11 to 63 fermions held together by a linear potential

N identical fermions move in the three-dimensional continuum at zero total momentum, with H = Σpᵢ²/2m + Σv(rᵢⱼ) over all pairs and v(r) = r. Units are ħ = m = 1. They have four spin states. Bound the bottom E of the spectrum when these hold 3 + 3 + 3 + 2, 4 + 4 + 4 + 3, 10 + 10 + 9 + 9 or 16 + 16 + 16 + 15 particles.

Bounds are rounded outwards (lower ones down, upper ones up), with each boson energy in the summary rounded up. Gaps come from the printed numbers.

Pairs. At zero total momentum H is the sum over pairs of ap² + v with a = 2/N (Hall–Post), so an even pair is above that operator's lowest even level, and an odd pair above its lowest odd one. Even pairs outnumber odd ones by at most Σ(column − row) over the Young diagram whose columns are the spin populations.
Stars. H is also half the sum, over each choice of a central particle, of the others moving independently around it in ap² + v with a = 1/(N − 1) (Lévy-Leblond). They must fill its levels by Pauli's rule. Let Fₙ be the sum of the lowest n states; labels such as 1p count the levels within a partial wave. A spin state with n particles then contributes [(N − n)Fₙ + nFₙ₋₁]/2.
Upper bounds come from determinants of oscillator orbitals, the lowest being exp(−r²/2s), filled in the order x, y, z, xx, xy, xz, yy, …. With Q quanta, their internal kinetic energy is (Q + (3/2)(N − 1))/2s, and their potential energy is a sum of Talmi integrals Iₖ, the means of v in the densities r²ᵏ exp(−r²/2s). As v is concave in r², any tangent α + λr² lies above it, and that solvable problem bounds E from the same side (envelope theory).

N = 3 + 3 + 3 + 2. At a = 2/11 the even and odd levels are at least 1.324 and 1.904. The diagram gives 5, so at least 25 of the 55 pairs are odd, and E ≥ 30 × 1.324 + 25 × 1.904 ≥ 87.3. At a = 1/10 the lowest states are at or above 1.085 (1s) and 1.560 (1p ×3), so E ≥ 12 F₃ + 9 F₂ + F₁ = 12 × 4.205 + 9 × 2.645 + 1 × 1.085 ≥ 75.3. The determinant has Q = 7 and ⟨H⟩ = 11/s + (51/2)I₀ + (41/2)I₁ + 9I₂. At s = 0.348, I₀, I₁, … ≈ 0.9413685, 1.255158, 1.506190, so ⟨H⟩ ≈ 31.6092 + 63.2913 and E ≤ 95.0. The tangent at r = 1.21 has α ≈ 0.6050 and λ ≈ 0.4132, so E ≤ 55α + 22√(22λ) ≤ 99.7.

N = 4 + 4 + 4 + 3. At a = 2/15 the even and odd levels are at least 1.194 and 1.717. The diagram gives 0, so on average at least 52.5 of the 105 pairs are odd, and E ≥ 52.5 × 1.194 + 52.5 × 1.717 ≥ 152.8. At a = 1/14 the lowest states are at or above 0.970 (1s) and 1.394 (1p ×3), so E ≥ 16.5 F₄ + 12 F₃ + 1.5 F₂ = 16.5 × 5.152 + 12 × 3.758 + 1.5 × 2.364 ≥ 133.6. The determinant has Q = 11 and ⟨H⟩ = 16/s + (165/4)I₀ + 45I₁ + (75/4)I₂. At s = 0.286, I₀, I₁, … ≈ 0.8534, 1.138, 1.365, so ⟨H⟩ ≈ 55.94 + 112.01 and E ≤ 168.0. The tangent at r = 1.12 has α ≈ 0.5600 and λ ≈ 0.4464, so E ≤ 105α + 32√(30λ) ≤ 176.0.

N = 10 + 10 + 9 + 9. At a = 1/19 the even and odd levels are at least 0.876 and 1.259. The diagram gives −107, so at least 405 of the 703 pairs are odd, and E ≥ 298 × 0.876 + 405 × 1.259 ≥ 770.9. At a = 1/37 the lowest states are at or above 0.701 (1s), 1.008 (1p ×3), 1.226 (2s) and 1.274 (1d ×5), so E ≥ 28 F₁₀ + 39 F₉ + 9 F₈ = 28 × 11.321 + 39 × 10.047 + 9 × 8.773 ≥ 787.7. The determinant has Q = 56 and ⟨H⟩ = 55.75/s + (10697/64)I₀ + (4569/16)I₁ + (1439/32)I₂ + (2125/16)I₃ + (4641/64)I₄. At s = 0.169, I₀, I₁, … ≈ 0.65601, 0.87469, 1.0496, 1.1996, 1.3329, so ⟨H⟩ ≈ 329.9 + 662.6 and E ≤ 992.5. The tangent at r = 0.985 has α ≈ 0.4925 and λ ≈ 0.5076, so E ≤ 703α + 111.5√(76λ) ≤ 1038.8.

N = 16 + 16 + 16 + 15. At a = 2/63 the even and odd levels are at least 0.740 and 1.064. The diagram gives −372, so on average at least 1162.5 of the 1953 pairs are odd, and E ≥ 790.5 × 0.740 + 1162.5 × 1.064 ≥ 1821. At a = 1/62 the lowest states are at or above 0.590 (1s), 0.849 (1p ×3), 1.032 (2s), 1.073 (1d ×5), 1.234 (2p ×3) and 1.276 (1f ×7), so E ≥ 70.5 F₁₆ + 48 F₁₅ + 7.5 F₁₄ = 70.5 × 17.064 + 48 × 15.788 + 7.5 × 14.512 ≥ 2069. The determinant has Q = 129 and ⟨H⟩ ≈ 111/s + 4877.3 √s. At s = 0.127, ⟨H⟩ ≈ 874.0 + 1738.1 and E ≤ 2613. The tangent at r = 0.935 has α ≈ 0.4675 and λ ≈ 0.5348, so E ≤ 1953α + 222√(126λ) ≤ 2736.

Summary. The first bound puts every pair in the even level. The gap is between the best lower bound and the upper one, relative to the trial state's kinetic energy.
N | no Pauli rule | parity | stars | upper bound | gap
3 + 3 + 3 + 2 | 72.8 | 87.3 | 75.3 | 95.0 | 24% (parity)
4 + 4 + 4 + 3 | 125.3 | 152.8 | 133.6 | 168.0 | 27% (parity)
10 + 10 + 9 + 9 | 615.8 | 770.9 | 787.7 | 992.5 | 62% (stars)
16 + 16 + 16 + 15 | 1445 | 1821 | 2069 | 2613 | 62% (stars)
Subtracting the energy of a Gaussian state of as many bosons proves that antisymmetry costs at least 87.3 − 73.1 = 14.2 for N = 11, 152.8 − 125.8 = 27.0 for N = 15, 787.7 − 617.8 = 169.9 for N = 38 and 2069 − 1450 = 619 for N = 63.